The saturation field of a spin-½ Heisenberg strip with two sites, one triangle and one square per cell

Each cell n ∈ ℤ has spins aₙ and bₙ of length ½ (ħ = 1), and

H = H₀ − h Sᶻ_total, with H₀ = Σₙ [aₙ·bₙ + aₙ·aₙ₊₁ + aₙ·bₙ₊₁ + bₙ·aₙ₊₂].

Bracket h_sat, the least h at which the polarized state is a ground state.

Upper bounds are rounded up.

The polarized state has ⟨H₀⟩ = 1 per cell. A magnon (one spin lowered by a step) of momentum k costs an eigenvalue of h + T, where the Hermitian matrix T has

T_aa = −2.5 + cos k, T_bb = −1.5, T_ab = 0.5 (1 + e^(ik) + e^(−2ik)).

With u = cos k, det(h + T) = h² + uh − 4h − 2u³ − u² − 0.5u + 3.5. This is h(h − 3) at k = 0 and h² − 5h + 5 at k = π. Over all k, the largest root in h occurs at k ≈ 0.863π. Below it a magnon lowers the energy, so h_sat ≥ h₁ ≈ 3.63525.

For each spin let ν = ½ − Sᶻ and β = S⁺. Then, summing the quadratic form over sites, H = const + β†(h + T)β + V, with

V = Σₙ [ν(aₙ)ν(bₙ) + ν(aₙ)ν(aₙ₊₁) + ν(aₙ)ν(bₙ₊₁) + ν(bₙ)ν(aₙ₊₂)].

Every part is nonnegative at h₁, so h_sat = h₁ exactly.

For comparison, H is the sum of the translates of

K = (1/2) (a₂·b₂ + a₃·b₃) + a₂·a₃ + a₂·b₃ + b₁·a₃ − h[(1/2) (aᶻ₂ + aᶻ₃) + (1/3) (bᶻ₁ + bᶻ₂ + bᶻ₃)],

whose polarized state lies below all its states with 1, 2, 3 and 4 magnons beyond h ≈ 3.976, 3.166, 2.304 and 1.247 respectively (no larger number needs more than the highest of these), so h_sat ≤ 3.976. Adding to K the best terms that cancel between translates gives 3.63526.

With coupling g on bₙ·aₙ₊₂, the cluster a₁…a₄ confirms each h₁ as h_sat to 0.00001:

g | h₁ | reached at
−1 | (3 + √5)/2 ≈ 2.6180 | k = π
0.25 | (17 + √65)/8 ≈ 3.1328 | k = π
0.5 | (9 + √17)/4 ≈ 3.2808 | k = π
1.5 | 4.0525 | k ≈ 0.828π
2 | 4.4971 | k ≈ 0.813π
3 | (15 + 3√5)/4 ≈ 5.4271 | k ≈ 0.800π